The first gap of the optical superlattice −3 cos 4x + 1.5 cos 10x

An atom on the infinite line has H = −d²/dx² + V with V = −3 cos 4x + 1.5 cos 10x, of period π, in recoil units. Bound the gap between bands 1 and 2.

Bounds are rounded outwards (lower ones down, upper ones up). Percentages, and bounds on the gap for this V, come from the printed numbers.

V is even, so by Floquet theory gap n lies between the levels aₙ and bₙ that grow out of cos nx and sin nx. Here they are a₁ and b₁, of antiperiod π. Adding the amplitudes gives V ≥ v = −4.5.

a₁ is the lowest level among cos x, cos 3x, cos 5x, …, where
V cos x = −1.5 cos 3x − 1.5 cos 5x + 0.75 cos 9x + 0.75 cos 11x
V cos 3x = −1.5 cos x − 0.75 cos 7x + 0.75 cos 13x
V cos 5x = −1.5 cos x + 0.75 cos 5x − 1.5 cos 9x + 0.75 cos 15x
V cos 7x = −0.75 cos 3x − 1.5 cos 11x + 0.75 cos 17x
V cos 9x = 0.75 cos x − 1.5 cos 5x − 1.5 cos 13x + 0.75 cos 19x
Twice the mean of f(H − E)g, for f and g up to cos 9x, is the matrix

  [1 − E, −1.5, −1.5, 0, 0.75]
  [−1.5, 9 − E, 0, −0.75, 0]
  [−1.5, 0, 25.75 − E, 0, −1.5]
  [0, −0.75, 0, 49 − E, 0]
  [0.75, 0, −1.5, 0, 81 − E]

At E = 0.6357 its pivots in Gaussian elimination (exact in sign) are 0.364, 2.19, 1.50, 45.1 and −1.48. As one is negative, min–max gives a₁ < 0.6357. On the omitted waves H − E ≥ q² + v − E, where q ≥ 11 is the wave number. So the Schur complement is at least the matrix minus Σ uuᵀ/(q² + v − E), with u each wave's column of couplings. For the lower bound take E = 0.6308:

omitted | u | denominator
cos 11x | (0.75, 0, 0, −1.5, 0) | 121 − 4.5 − 0.6308 = 115.8692
cos 13x | (0, 0.75, 0, 0, −1.5) | 169 − 4.5 − 0.6308 = 163.8692
cos 15x | (0, 0, 0.75, 0, 0) | 225 − 4.5 − 0.6308 = 219.8692
cos 17x | (0, 0, 0, 0.75, 0) | 289 − 4.5 − 0.6308 = 283.8692
cos 19x | (0, 0, 0, 0, 0.75) | 361 − 4.5 − 0.6308 = 355.8692

The entries that change are
(1, 1): 0.3692 − 0.5625/115.8692 ≈ 0.36434539
(1, 4): 0 + 1.125/115.8692 ≈ 0.00970922
(2, 2): 8.3692 − 0.5625/163.8692 ≈ 8.36576738
(2, 5): 0 + 1.125/163.8692 ≈ 0.00686523
(3, 3): 25.1192 − 0.5625/219.8692 ≈ 25.11664166
(4, 4): 48.3692 − 2.25/115.8692 − 0.5625/283.8692 ≈ 48.34780001
(5, 5): 80.3692 − 2.25/163.8692 − 0.5625/355.8692 ≈ 80.35388890

The pivots become 0.364, 2.19, 1.53, 45.6 and 0.489. As none is negative, a₁ ≥ 0.6308.

b₁ is the lowest level among sin x, sin 3x, sin 5x, …, where
V sin x = 1.5 sin 3x − 1.5 sin 5x − 0.75 sin 9x + 0.75 sin 11x
V sin 3x = 1.5 sin x − 2.25 sin 7x + 0.75 sin 13x
V sin 5x = −1.5 sin x − 0.75 sin 5x − 1.5 sin 9x + 0.75 sin 15x
V sin 7x = −2.25 sin 3x − 1.5 sin 11x + 0.75 sin 17x
V sin 9x = −0.75 sin x − 1.5 sin 5x − 1.5 sin 13x + 0.75 sin 19x
Up to sin 9x the matrix is

  [1 − E, 1.5, −1.5, 0, −0.75]
  [1.5, 9 − E, 0, −2.25, 0]
  [−1.5, 0, 24.25 − E, 0, −1.5]
  [0, −2.25, 0, 49 − E, 0]
  [−0.75, 0, −1.5, 0, 81 − E]

At E = 0.6239 its pivots are 0.376, 2.39, 2.69, 34.5 and −0.478. As one is negative, b₁ < 0.6239. For the lower bound take E = 0.6188:

omitted | u | denominator
sin 11x | (0.75, 0, 0, −1.5, 0) | 121 − 4.5 − 0.6188 = 115.8812
sin 13x | (0, 0.75, 0, 0, −1.5) | 169 − 4.5 − 0.6188 = 163.8812
sin 15x | (0, 0, 0.75, 0, 0) | 225 − 4.5 − 0.6188 = 219.8812
sin 17x | (0, 0, 0, 0.75, 0) | 289 − 4.5 − 0.6188 = 283.8812
sin 19x | (0, 0, 0, 0, 0.75) | 361 − 4.5 − 0.6188 = 355.8812

The entries that change are
(1, 1): 0.3812 − 0.5625/115.8812 ≈ 0.3763459
(1, 4): 0 + 1.125/115.8812 ≈ 0.0097082
(2, 2): 8.3812 − 0.5625/163.8812 ≈ 8.3777676
(2, 5): 0 + 1.125/163.8812 ≈ 0.0068647
(3, 3): 23.6312 − 0.5625/219.8812 ≈ 23.6286418
(4, 4): 48.3812 − 2.25/115.8812 − 0.5625/283.8812 ≈ 48.3598021
(5, 5): 80.3812 − 2.25/163.8812 − 0.5625/355.8812 ≈ 80.3658900

The pivots become 0.376, 2.40, 2.75, 34.2 and 0.574. As none is negative, b₁ ≥ 0.6188.

So 0.0069 ≤ a₁ − b₁ ≤ 0.0169. With other numbers of waves in each sector:

waves | b₁ | a₁ | uncertainty/gap | time
1 | [0.33, 1.01] | [0.33, 1.01] | 1.1×10⁴% | 2 ms
2 | [0.60, 0.73] | [0.60, 0.73] | 2173% | 2 ms
3 | [0.618, 0.636] | [0.630, 0.642] | 251% | 2 ms
4 | [0.618, 0.633] | [0.630, 0.641] | 217% | 2 ms
5 | [0.6188, 0.6239] | [0.6308, 0.6357] | 84% | 2 ms
6 | [0.61903, 0.61919] | [0.63100, 0.63115] | 2.6% | 3 ms
7 | [0.619042, 0.619058] | [0.631005, 0.631018] | 0.24% | 2 ms
8 | [0.61904234, 0.61904279] | [0.63100529, 0.63100547] | 0.0053% | 2 ms
9 | [0.61904234, 0.61904259] | [0.63100529, 0.63100544] | 0.0033% | 2 ms
10 | [0.61904234, 0.61904240] | [0.63100529, 0.63100535] | 0.0010% | 2 ms

The gap therefore lies in [0.01196289, 0.01196301].

A band's Wannier function is centred on x = 0 if its two edges have the same parity, and on π/2 otherwise (Kohn, Zak). Certified with up to 24 waves, and rounded outwards:

band | bottom | top | centre
1 | a₀ ≥ −0.289 | b₁ ≤ 0.620 | π/2
2 | a₁ ≥ 0.631 | a₂ ≤ 2.420 | 0
3 | b₂ ≥ 5.412 | b₃ ≤ 9.141 | 0

Changing one amplitude:

amplitude of cos 10x | a₁ − b₁
−1.5 | [−0.0120, −0.0119]
0 | 0, as the period shortens
0.75 | [0.00598, 0.00599]
1.5 | [0.0119, 0.0120]
3 | [0.0239, 0.0240]
4.5 | [0.0359, 0.0360]